Ground-state energy in the plane of matter with the Yukawa repulsion exp(−0.5r)/r

Identical classical particles lie in the plane at mean density 1, with the pair energy v(r) = exp(−0.5r)/r. Bound e₀, the infimum of the energy per particle e over all periodic configurations, with any cell and any number of particles in it.

Bounds are rounded outwards (lower ones down, upper ones up). Gaps come from the printed bounds.

The potential is a mixture of Gaussians, v = ∫ exp(−τr²) dμ with dμ = exp(−0.0625/τ) dτ/√(πτ). Each is positive and has a positive transform, so it contributes at least the larger of 0 and [(π/τ) − 1]/2. So split v at τ = π into the narrow part s and the wide part w, with ŵ(k) = ∫₀^π (π/τ) exp(−π²k²/τ) dμ. Poisson summation gives
e = b + ½ Σ n s(r) + ½ Σ m ŵ(k),
where n is the mean number of partners at distance r, m ≥ 0 is the Bragg intensity at |k| > 0 (1 for each reciprocal vector of a lattice), and transforms use exp(−2πik·x). Both sums are nonnegative, as in Onsager's argument, so e₀ ≥ b = [ŵ(0) − w(0)]/2 ≈ (10.5795547 − 1.5396573)/2, which rounds down to 4.519948.

Crystals, with both sums taken over all shells and their tails bounded:
crystal | first two r (n) | ½ Σ n s | first two k (m) | ½ Σ m ŵ | e, at most
triangular | 1.075 (6), 1.861 (6) | 0.01942 | 1.075 (6), 1.861 (6) | 0.01926 | 4.55863
square | 1 (4), 1.414 (4) | 0.024536 | 1 (4), 1.414 (4) | 0.024305 | 4.56879
honeycomb | 0.877 (3), 1.52 (6) | 0.04718 | 0.76 (1.5), 1.316 (6) | 0.05670 | 4.62383
kagome | 0.931 (4), 1.612 (4) | 0.041675 | 0.62 (0.67), 1.075 (0.67) | 0.068874 | 4.63050
Carried to more digits, the first has e ≤ 4.55862636442.

The sums can't both be small. For any radial Schwartz function g, Σ n g(r) − Σ m ĝ(k) = ĝ(0) − g(0), so g ≤ s and ĝ ≥ −ŵ give Cohn and Kumar's bound e₀ ≥ b + [ĝ(0) − g(0)]/2. One shell, the same in r and k, satisfies this identity for every cubic in x = πr² times e⁻ˣ if 2x² − 9x + 6 = 0 and n = m = eˣ/(2x − 1). The larger root is x = 3.686, so r = 1.0832 and n = 6.260. A cubic can thus gain at most (6.260/2)(0.006015 + 0.005965), which rounds up to 0.0375. With x = πr² and y = πk², the transform takes x, x², x³ times e⁻ˣ to 1 − y, 2 − 4y + y², 6 − 18y + 9y² − y³ times e⁻ʸ. So
g = (−0.03588 + 0.03686x + 0.0572x² − 0.01273x³) e⁻ˣ has
ĝ = (0.039 − 0.03652y − 0.05737y² + 0.01273y³) e⁻ʸ.
Interval arithmetic proves both inequalities for this pair, which gains 0.03744: e₀ ≥ 4.5573.

Optimized polynomials, verified in the same way. Gaps are relative to the correlation energy, 1.724, by which the upper bound undercuts the 6.283 of uncorrelated particles. The shells (uncertified) are the first with a weight over 0.001 in the relaxed optimum, the cheapest n, m ≥ 0 that obey Poisson's formula to that degree. No configuration need have them.
degree | r (n) | k (m) | lower bound | gap | seconds
3 | 1.083 (6.26) | 1.083 (6.26) | 4.55744 | 0.069% | 0.05
7 | 1.075 (6.03), 1.92 (9.31) | 1.075 (6.03), 1.92 (9.31) | 4.558509 | 0.0068% | 0.08
11 | 1.075 (6.01), 1.884 (7.32) | 1.075 (6.01), 1.884 (7.32) | 4.5585910 | 0.0021% | 0.1
19 | 1.075 (6), 1.861 (6) | 1.075 (6), 1.861 (6) | 4.558626290 | 4.3×10⁻⁶% | 0.2
31 | 1.075 (6), 1.861 (6) | 1.075 (6), 1.861 (6) | 4.55862636424 | 1.0×10⁻⁸% | 0.4
So 4.55862636424 ≤ e₀ ≤ 4.55862636442.

With the g of degree 31, Σ n (s − g) is at most twice the gap of 1.8×10⁻¹⁰ in any configuration at least as good as the best crystal here. For r ≤ 0.85, s − g ≥ 0.017, so a particle averages at most 2.2×10⁻⁸ partners there, where an ideal gas has 2.3. For r ≤ 0.95, s − g ≥ 0.0035, so a particle averages at most 1.1×10⁻⁷ partners there, where an ideal gas has 2.8. For 1.25 ≤ r ≤ 1.55, s − g ≥ 0.00065, so a particle averages at most 5.6×10⁻⁷ partners there, where an ideal gas has 2.6.